Ground-state bootstrap of a Fermi–Pasta–Ulam–Tsingou chain with fixed ends

On the whole of ℝ³, with ħ = 1, H = ½(p_x² + p_y² + p_z²) + V and
  V = −0.5[x² + (y − x)² + (z − y)² + z²] + [x³ + (y − x)³ + (z − y)³ − z³] + [x⁴ + (y − x)⁴ + (z − y)⁴ + z⁴] + 0.5y².
Bound the ground energy E₀ on both sides.

Bounds, including derived ones, are rounded outwards (lower ones down, upper ones up). Widths and growth factors come from the printed numbers.

Expanded, V = 2x⁴ − 4x³y + 6x²y² − 4xy³ + 2y⁴ − 4y³z + 6y²z² − 4yz³ + 2z⁴ + 3x²y − 3xy² + 3y²z − 3yz² − x² + xy − 0.5y² + yz − z². The ground state is invariant under (x, y, z) → (−z, −y, −x). The partial derivatives of V are
  V_x = 8x³ − 12x²y + 12xy² − 4y³ + 6xy − 3y² − 2x + y
  V_y = −4x³ + 12x²y − 12xy² + 8y³ − 12y²z + 12yz² − 4z³ + 3x² − 6xy + 6yz − 3z² + x − y + z
  V_z = −4y³ + 12y²z − 12yz² + 8z³ + 3y² − 6yz + y − 2z
Stationarity, ⟨[H, O]⟩ = 0, gives
  O = xp_x: ⟨p_x²⟩ = 8⟨x⁴⟩ − 12⟨x³y⟩ + 12⟨x²y²⟩ − 4⟨xy³⟩ + 6⟨x²y⟩ − 3⟨xy²⟩ − 2⟨x²⟩ + ⟨xy⟩
  O = yp_y: ⟨p_y²⟩ = −4⟨x³y⟩ + 12⟨x²y²⟩ − 12⟨xy³⟩ + 8⟨y⁴⟩ − 12⟨y³z⟩ + 12⟨y²z²⟩ − 4⟨yz³⟩ + 3⟨x²y⟩ − 6⟨xy²⟩ + 6⟨y²z⟩ − 3⟨yz²⟩ + ⟨xy⟩ − ⟨y²⟩ + ⟨yz⟩
  O = p_x: 8⟨x³⟩ − 12⟨x²y⟩ + 12⟨xy²⟩ − 4⟨y³⟩ + 6⟨xy⟩ − 3⟨y²⟩ − 2⟨x⟩ + ⟨y⟩ = 0
  O = xp_y − yp_x: −4⟨x⁴⟩ + 4⟨x³y⟩ − 4⟨xy³⟩ − 12⟨xy²z⟩ + 12⟨xyz²⟩ − 4⟨xz³⟩ + 4⟨y⁴⟩ + 3⟨x³⟩ − 6⟨x²y⟩ − 6⟨xy²⟩ + 6⟨xyz⟩ − 3⟨xz²⟩ + 3⟨y³⟩ + ⟨x²⟩ + ⟨xy⟩ + ⟨xz⟩ − ⟨y²⟩ = 0
  O = yp_z − zp_y: 4⟨x³z⟩ − 12⟨x²yz⟩ + 12⟨xy²z⟩ − 4⟨y⁴⟩ + 4⟨y³z⟩ − 4⟨yz³⟩ + 4⟨z⁴⟩ − 3⟨x²z⟩ + 6⟨xyz⟩ + 3⟨y³⟩ − 6⟨y²z⟩ − 6⟨yz²⟩ + 3⟨z³⟩ − ⟨xz⟩ + ⟨y²⟩ − ⟨yz⟩ − ⟨z²⟩ = 0
So E₀ = ⟨ε⟩, with ε = 6x⁴ − 12x³y + 18x²y² − 12xy³ + 6y⁴ − 12y³z + 18y²z² − 12yz³ + 6z⁴ + 7.5x²y − 7.5xy² + 7.5y²z − 7.5yz² − 2x² + 2xy − y² + 2yz − 2z².

Every state has ⟨O†O⟩ ≥ 0, and the ground state also has ⟨O†[H, O]⟩ ≥ 0, as O cannot lower its energy. For O = ∂_x + W, with a polynomial W, these are ⟨P⟩ ≥ 0 and ⟨N⟩ ≥ 0, where
  P = xV_x + W² − W_x, N = ½V_xx − 2WV_x + 0.5|∇W|², and likewise in the other variables.

From below:
  O = ∂_x − 0.2 + 1.3x − 0.4y − 0.1z + 0.5x² + 0.6xy + 0.1xz − 0.3y² − 0.1z²: P₁ = 8.25x⁴ − 11.4x³y + 0.1x³z + 12.06x²y² + 0.12x²yz − 0.09x²z² − 4.36xy³ − 0.06xy²z − 0.12xyz² − 0.02xz³ + 0.09y⁴ + 0.06y²z² + 0.01z⁴ + 1.3x³ + 7.16x²y + 0.16x²z − 4.26xy² − 0.2xyz − 0.28xz² + 0.24y³ + 0.06y²z + 0.08yz² + 0.02z³ − 0.51x² − 0.28xy − 0.3xz + 0.28y² + 0.08yz + 0.05z² − 1.52x − 0.44y − 0.06z − 1.26
  O = ∂_y − 0.4x + 1.8y − 0.4z + 0.9x² − 1.1xy + 1.1yz − 0.9z²: P₂ = 0.81x⁴ − 5.98x³y + 13.21x²y² + 1.98x²yz − 1.62x²z² − 12xy³ − 2.42xy²z + 1.98xyz² + 8y⁴ − 12y³z + 13.21y²z² − 5.98yz³ + 0.81z⁴ − 0.72x³ + 7.12x²y − 0.72x²z − 9.96xy² + 0.72xz² + 9.96y²z − 7.12yz² + 0.72z³ + 0.16x² − 0.44xy + 0.32xz + 2.24y² − 0.44yz + 0.16z² + 1.1x − 1.1z − 1.8
  O = ∂_z + 0.2 − 0.1x − 0.4y + 1.3z + 0.1x² − 0.1xz + 0.3y² − 0.6yz − 0.5z²: P₃ = 0.01x⁴ − 0.02x³z + 0.06x²y² − 0.12x²yz − 0.09x²z² − 0.06xy²z + 0.12xyz² + 0.1xz³ + 0.09y⁴ − 4.36y³z + 12.06y²z² − 11.4yz³ + 8.25z⁴ − 0.02x³ − 0.08x²y + 0.28x²z − 0.06xy² + 0.2xyz − 0.16xz² − 0.24y³ + 4.26y²z − 7.16yz² − 1.3z³ + 0.05x² + 0.08xy − 0.3xz + 0.28y² − 0.28yz − 0.51z² + 0.06x + 0.44y + 1.52z − 1.26
  ε − 0.5P₁ − 0.5P₂ − 0.5P₃ = 1.465x⁴ − 3.31x³y − 0.04x³z + 5.335x²y² − 0.99x²yz + 0.9x²z² − 3.82xy³ + 1.27xy²z − 0.99xyz² − 0.04xz³ + 1.91y⁴ − 3.82y³z + 5.335y²z² − 3.31yz³ + 1.465z⁴ − 0.28x³ + 0.4x²y + 0.14x²z − 0.36xy² − 0.14xz² + 0.36y²z − 0.4yz² + 0.28z³ − 1.85x² + 2.32xy + 0.14xz − 2.4y² + 2.32yz − 1.85z² + 0.18x − 0.18z + 2.16
This is 1.1 plus a sum of squares, whose exact Gram matrix has size 9.
Hence E₀ ≥ 1.1.

From above:
  O = ∂_x + 4x: N₄ = −64x⁴ + 96x³y − 96x²y² + 32xy³ − 48x²y + 24xy² + 28x² − 20xy + 6y² + 3y + 7
  O = ∂_y + 4.5y: N₅ = 36x³y − 108x²y² + 108xy³ − 72y⁴ + 108y³z − 108y²z² + 36yz³ − 27x²y + 54xy² − 54y²z + 27yz² + 6x² − 21xy + 21y² − 21yz + 6z² − 3x + 3z + 9.625
  O = ∂_z + 4z: N₆ = 32y³z − 96y²z² + 96yz³ − 64z⁴ − 24y²z + 48yz² + 6y² − 20yz + 28z² − 3y + 7
  −ε − 0.11N₄ − 0.1N₅ − 0.11N₆ − 0.06V_x + 0.06V_z = 1.04x⁴ − 2.16x³y + 3.36x²y² − 2.32xy³ + 1.2y⁴ − 2.32y³z + 3.36y²z² − 2.16yz³ + 1.04z⁴ − 0.48x³ + 1.2x²y − 1.26xy² + 1.26y²z − 1.2yz² + 0.48z³ − 1.68x² + 1.94xy − 2.06y² + 1.94yz − 1.68z² + 0.42x − 0.42z − 2.5025
This is −4.25 plus a sum of squares, whose exact Gram matrix has size 9.
Hence E₀ ≤ 4.25.

Give weight 1 to x, y and z and weight 2 to each momentum. Both conditions, for all O up to a total weight, and stationarity, for products of two such O, form a semidefinite program in the moments. Its least and greatest ⟨H⟩ bound E₀, and its duals are checked exactly. The width between the bounds is relative to the zero-point energy, E₀ − min V ≈ 2.57.

constraints | free moments | lower | upper | width | seconds
⟨V⟩ with position moments only | 18 | −0.3915 | none | — | 0.02
weight 2, without ⟨O†[H, O]⟩ ≥ 0 | 16 | 1.22 | none | — | 0.04
weight 2 (13 operators) | 24 | 1.22 | 3.67 | 0.95 | 0.06
weight 3 (32 operators) | 68 | 2.179 | 2.36 | 0.070 | 0.4
weight 4 (71 operators) | 135 | 2.19762 | 2.2017 | 0.0016 | 4
weight 5 (140 operators) | 274 | 2.1978288 | 2.197845 | 6.3×10⁻⁶ | 51

Trial states give E₀ ≤ 2.46 (Hartree product) and E₀ ≤ 2.1978299 (24 oscillator states a variable). The bootstrap's upper bound passes the first at weight 3.

With constraints left out at weight 3, each bound's distance from the opposite end of the best interval, [2.1978288, 2.1978299], grows by the factor in brackets:

restriction | lower | upper
momenta appear in no product | 2.155 (×2.3) | 3.42 (×7.5)
no O above weight 2 mixes three variables | 2.178 (×1.1) | 2.37 (×1.1)
⟨O†O⟩ only to weight 2 | 1.22 (×52) | 3.61 (×8.7)
no O of weight 3 acts on x or z | 1.36 (×44) | 3.57 (×8.5)
no O of weight 3 acts on y | 1.75 (×24) | 3.12 (×5.7)

The same constraints bound other means. The further columns are uncertified.

mean of | certified at weight 3 | a loose optimum at weight 2, without ⟨O†[H, O]⟩ ≥ 0 | Hartree product state
x | [0.025, 0.079] | 0.043 | 0.11
x² | [0.262, 0.300] | 0.41 | 0.23
y² | [0.247, 0.285] | 0.34 | 0.18
xy | [0.069, 0.100] | 0.099 | 0 within 10⁻⁴
xz | [0.015, 0.056] | 0.048 | −0.012
x⁴ | [0.199, 0.240] | 0.18 | 0.15
p_x² | [1.059, 1.156] | 0.66 | 1.16

The covariance of x and y is in [0.069, 0.100], so they are correlated. O = 0.98x + y + 0.98z − 0.17x² − 0.08xy + 0.08yz + 0.17z² − 0.1x³ − 0.1z³ has zero mean, ⟨O[H, O]⟩ ≤ 1.3365 and ⟨O²⟩ ≥ 0.9957, so E₁ − E₀ ≤ 1.343 (diagonalization gives 1.219). The harmonic approximation min V + ½Σω, with min V ≈ −0.370 and ω ≈ 1.21, 1.76, 3.21, gives 2.72, which is provably too high.